Gap of a valence-bond solid of spins 5/2, 2 and 3

An infinite chain repeats the sites A, B, C, D, of spins 5/2, 2, 5/2, 3. H = Σhᵢ has P(7/2) + P(9/2) on AB, P(7/2) + P(9/2) on BC, 3P(7/2) + 3P(9/2) + 3P(11/2) on CD and 3P(7/2) + 3P(9/2) + 3P(11/2) on DA, where P(J) projects two neighbours on total spin J. Bound the bulk gap Δ.

All bounds are rounded outwards (lower ones down, upper ones up). The percentage width comes from the printed bounds, as does the percentage after “at least”, which is rounded down.

The ground state Ω has n = 2, 2, 3, 3 spin-½ singlets on AB, BC, CD, DA, which caps J at 5/2, 5/2, 5/2, 5/2, and is unique by the AKLT argument. With x = Sᵢ·Sᵢ₊₁:
AB, BC: J = 1/2, 3/2, 5/2, 7/2, 9/2 has x = −7, −11/2, −3, 1/2, 5, so h = −(x + 7)(2x + 11)(x + 3)(6x − 35)/10080
CD, DA: J = 1/2, 3/2, 5/2, 7/2, 9/2, 11/2 has x = −10, −17/2, −6, −5/2, 2, 15/2, so h = (x + 10)(2x + 17)(x + 6)(8x² − 86x + 215)/50400

Upper bounds. The single mode ΣuᵢSᵢᶻΩ is orthogonal to Ω. Sᵢᶻ raises a bond's total spin J by at most 1, so the bond costs K|uᵢ − uᵢ₊₁|², with K the product of the top J's probability, the mean squared matrix element and the first penalty. Correlations are ⟨SᵢᶻSⱼᶻ⟩ = (Sᵢ+1)(Sⱼ+1)/3 times −n/(n+2) for each bond between.
bond | J: probability | squared element | K | −n/(n+2)
AB | 1/2: 3/10, 3/2: 21/50, 5/2: 7/25 | 5/2 → 7/2: 6/7 | 6/25 | −1/2
BC | 1/2: 3/10, 3/2: 21/50, 5/2: 7/25 | 5/2 → 7/2: 6/7 | 6/25 | −1/2
CD | 1/2: 1/3, 3/2: 32/75, 5/2: 6/25 | 5/2 → 7/2: 10/7 | 36/35 | −3/5
DA | 1/2: 1/3, 3/2: 32/75, 5/2: 6/25 | 5/2 → 7/2: 10/7 | 36/35 | −3/5
For uᵢ = (−1)ⁱ a cell has energy 1776/175 and squared norm 672/13, so Δ ≤ 481/2450. Multiplying uᵢ by 2, 5, 2, 0 on A, B, C, D changes these to 5556/175 and 1548/7, so Δ ≤ 0.144. Optimizing a plane wave that alters Ω's matrix-product tensors on 1, 2 sites (35, 183 parameters, 0.2 s) gives Δ ≤ 0.144, 0.108 at a phase per cell of 0. On 1 site, waves with Sᶻ = 0, 1, 2 give 0.144, 0.144, 0.473.

On three sites the penalized spins of the two bonds overlap by 6j symbols. The lowest sectors of h₁ + h₂ with several states in which both bonds can be penalized:
sites | total spin | bond spins | overlaps | least nonzero level
ABC | 2 | 7/2,9/2 × 7/2,9/2 | [[17/45,2√5/63], [2√5/63,1/126]] | (490E² − 791E + 300)(490E² − 1169E + 678) = 0, E = 0.6091
ABC | 3 | 7/2,9/2 × 7/2,9/2 | [[38/63,4√11/63], [4√11/63,5/126]] | (98E² − 133E + 33)(98E² − 259E + 159) = 0, E = (19 − √97)/28
ABC | 4 | 7/2,9/2 × 7/2,9/2 | [[2/3,4√5/21], [4√5/21,5/42]] | (98E² − 119E + 11)(98E² − 273E + 165) = 0, E = (17 − √201)/28
BCD | 5/2 | 7/2,9/2 × 7/2,9/2 | [[38/63,4√11/63], [4√11/63,5/126]] | 9604E⁴ − 76832E³ + 198205E² − 178164E + 47223 = 0, E = 0.4639
BCD | 7/2 | 7/2,9/2 × 7/2,9/2,11/2 | [[4√11/21,47√22/462,√(8/693)], [2√22/21,10√11/231,√77/462]] | (E − 3)(19208E⁴ − 153664E³ + 373086E² − 263032E + 27225) = 0, E = 0.1243
BCD | 9/2 | 7/2,9/2 × 7/2,9/2,11/2 | [[2√5/21,8√385/231,√5005/231], [4√13/21,5√1001/462,2√77/231]] | (E − 3)(E − 4)(196E² − 784E + 473) = 0, E = (28 − √311)/14
CDA | 2 | 7/2,9/2 × 7/2,9/2 | [[38/63,4√11/63], [4√11/63,5/126]] | (98E² − 399E + 297)(98E² − 777E + 1431) = 0, E = (57 − 3√97)/28
CDA | 3 | 7/2,9/2,11/2 × 7/2,9/2,11/2 | [[37/63,2√5/9,√6/21], [2√5/9,239/1386,√30/231], [√6/21,√30/231,1/462]] | (1372E³ − 9212E² + 16275E − 2970)(1372E³ − 15484E² + 53907E − 59400) = 0, E = 0.2057
CDA | 4 | 7/2,9/2,11/2 × 7/2,9/2,11/2 | [[1/21,46√11/231,√6006/231], [46√11/231,191/462,√546/231], [√6006/231,√546/231,1/66]] | (E − 6)(196E² − 868E + 825)(196E² − 1484E + 2673) = 0, E = (31 − 2√34)/14
DAB has the same least levels as BCD.
Over all sectors, listed or not, the nonzero levels are at least 0.1008 on ABC; 0.1243 on BCD and DAB; 0.2057 on CDA. As H² ≥ Σ(hᵢ + hᵢ₊₁)² − Σhᵢ², and h² is at most its largest weight times h, H² ≥ γH holds with γ, set by CD, equal to 0.1243 + 0.2057 − 3, which is not positive.

Lower bounds. Let εₘ be the least nonzero level of m consecutive terms with open ends. Terms more than 1 apart commute, so their products are ≥ 0, and ‖h‖ ≤ 3. Squaring the block and adding its translates, as Knabe did, then gives Δ ≥ (mεₘ − 3)/(m − 1), which no length below makes positive. More flexibly, a semidefinite program makes Σᵢⱼhᵢhⱼ/(m − |i − j|) − γΣhᵢ/m + Y⊗1 − 1⊗Y ≥ 0 on the block, where Y acts on the excited states of m − 1 terms, within each total spin. Over all translates Y cancels and only distant products are missing, so H² ≥ γH and Δ ≥ γ.
m | largest matrix | εₘ ≥ | its total spin and sites | unknowns in Y | γ | seconds
2 | 6 | 0.1008 | 4, ABC | 10 | fails (≈ −1.4) | 0.1
3 | 23 | 0.1026 | 2, ABCD | 216 | fails (≈ −0.13) | 0.6
4 | 125 | 0.1041 | 4, DABCD | 4978 | 0.0655 | 33

What mattered at m = 4. Each version of that inequality is limited by a worst block state (uncertified), whose products at distance 0, 1, … add up to about the best γ, in units of its energy. With Y = 0 it has 19, 31, 31, 19% of its energy on successive terms (averaged over degenerate states), whereas Y forces equal shares, on average over where the block starts.
version | % of its energy in the leading parts of h | products by distance | γ
Y = 0 | CD(7/2): 32.4, DA(7/2): 32.4, CD(9/2): 9.2, DA(9/2): 9.2, the rest: 16.8 | 2.679, −3.526, 0.385, 0.006 | none
no products beyond distance 1 | CD(7/2): 23, DA(7/2): 23, AB(7/2): 14, BC(7/2): 14, the rest: 26 | 2.273, −2.693 | none
full | AB(7/2): 30, BC(7/2): 30, CD(7/2): 14, DA(7/2): 14, the rest: 12 | 1.6978, −1.8754, 0.2315, 0.0117 | 0.0655

So 0.0655 ≤ Δ ≤ 0.108, a width of 39% of the upper bound. The bound from the best explicit u above is too high by at least 33%.